Bounds along a uniform stretch of BLiH⁷⁺ (line)

Two electrons move in the continuum around fixed nuclei: B, Li and H lie on a line in that order, with spacing R. In atomic units Ĥ = h₁ + h₂ + 1/r₁₂ + 20.5/R, with h = −∇²/2 − 5/r_B − 3/r_Li − 1/r_H, and the last term of Ĥ is the Coulomb energy among the centres. A third electron is also added, with its own h and repulsions. The point group is C∞v, of whose rotations about the z axis only multiples of 45° are used to sort the states. Enclose the lowest singlet, triplet, doublet and quartet at R = 0.5, 0.8 and 1.5, and the two-electron levels between those sizes.

Bounds are rounded outwards (lower ones down, upper ones up), with a²L rounded down and the tangents' coefficients up. Gaps come from the printed numbers.

Certified lower bounds on the lowest few levels of h are:

R | 1σ | 2σ | 3σ | 1π
0.5 | −20.056 | −12.000 | −6.833 | −7.969
0.8 | −17.030 | −11.099 | −5.931 | −6.888
1.5 | −14.846 | −8.578 | −5.522 | −5.413

The electrons' repulsion is positive, so filling those levels gives a lower bound, called bare. Bazley's bound restores part of the repulsion, by the Cauchy–Schwarz inequality 1/r₁₂ ≥ (Q r₁₂ Q)⁻¹ on a set Q of orbital pairs. Correlated Gaussians give the upper bound. If that lies below Bazley's bound ρ on the next level of the same symmetry (or a later one, if several are treated together), their residual, weighted by the inverse kinetic energy, gives a third lower bound (Temple and Lehmann). The lowest singlet has no node and so is totally symmetric, while for other spins the lower bounds are taken over every symmetry and Gaussians are tried in the likeliest. The leading configurations' weights are uncertified. These first tables omit the Coulomb energy among the centres, and give in brackets the gap to the upper bound as a share of the trial function's mean electron repulsion W.

R | lowest singlet found | W | bare | Bazley | ρ | best enclosure
0.5 | ¹Σ⁺ (1σ)² 99% | 2.747 | −40.112 | −37.450 (8.3%) | −29.927 | [−37.2227146, −37.2226843] (0.0011%)
0.8 | ¹Σ⁺ (1σ)² 98% | 2.649 | −34.060 | −31.478 (9.9%) | −26.612 | [−31.2156671, −31.2156431] (0.00091%)
1.5 | ¹Σ⁺ (1σ)² 98% | 2.803 | −29.692 | −27.022 (11%) | −22.694 | [−26.7232215, −26.7231867] (0.0012%)

R | lowest triplet found | W | bare | Bazley | ρ | best enclosure
0.5 | ³Σ⁺ 1σ 2σ over 99% | 1.516 | −32.056 | −30.540 (2.2%) | −25.791 | [−30.507081, −30.506893] (0.012%)
0.8 | ³Σ⁺ 1σ 2σ over 99% | 1.196 | −28.129 | −26.931 (2.4%) | −22.01 | [−26.9020133, −26.9019230] (0.0076%)
1.5 | ³Σ⁺ 1σ 2σ over 99% | 0.704 | −23.424 | −22.712 (1.6%) | −19.381 | [−22.7007078, −22.7006507] (0.0081%)

R | lowest doublet found | W | bare | Bazley | ρ | best enclosure
0.5 | ²Σ⁺ | 5.992 | −52.112 | −46.165 (6.0%) | −42.1 | [−45.8267, −45.8063] (0.34%)
0.8 | ²Σ⁺ | 5.200 | −45.159 | −40.046 (6.8%) | −35.6 | [−39.70116, −39.69212] (0.17%)
1.5 | ²Σ⁺ | 4.193 | −38.270 | −34.185 (7.4%) | −30.66 | [−33.87522, −33.87295] (0.054%)

R | lowest quartet found | W | bare | Bazley | ρ | best enclosure
0.5 | ⁴Π | 3.922 | −40.025 | −35.998 (2.2%) | −33.42 | [−35.9442, −35.9107] (0.85%)
0.8 | ⁴Π | 3.280 | −35.017 | −31.645 (2.3%) | −29.788 | [−31.645, −31.571] (2.3%)
1.5 | ⁴Σ⁺ | 2.416 | −28.946 | −26.426 (2.2%) | −26.074 | [−26.426, −26.374] (2.2%)

R | triplet − singlet with Bazley's bounds | with the best
0.5 | [6.6826843, 6.943107] | [6.7156033, 6.7158216]
0.8 | [4.2846431, 4.5760770] | [4.3136298, 4.3137441]
1.5 | [4.0111867, 4.3213493] | [4.0224789, 4.0225708]

Scaling lengths by R turns R²Ĥ into a kinetic energy plus R times a fixed potential, so for the total energy R²E is concave. At each size a, adding the centres' unrounded energy gives totals L ≤ E ≤ U. Chords of a²L bound R²E from below, and the trial function, of kinetic energy T, gives the tangent a²T + a(U − T)R from above. U is raised by 0.0001, which covers the rounding of T for R ≥ a/2.

a | singlet [L, U] | T | a²L | tangent | halfway to the next size
0.5 | [3.7772, 3.7775] | 22.1622 | 0.9443 | 5.5406 − 9.1923R | E(0.65) ∈ [−3.2, −1.0]
0.8 | [−5.5907, −5.5905] | 20.9890 | −3.5781 | 13.4330 − 21.2636R | E(1.15) ∈ [−12.5, −8.3]
1.5 | [−13.0566, −13.0564] | 21.9354 | −29.3774 | 49.3547 − 52.4877R | —

a | triplet [L, U] | T | a²L | tangent | halfway to the next size
0.5 | [10.4929, 10.4933] | 22.6248 | 2.6232 | 5.6562 − 6.0657R | E(0.65) ∈ [2.1, 4.0]
0.8 | [−1.2771, −1.2768] | 19.4804 | −0.8174 | 12.4675 − 16.6057R | E(1.15) ∈ [−8.0, −5.0]
1.5 | [−9.0341, −9.0338] | 17.0915 | −20.3268 | 38.4559 − 39.1879R | —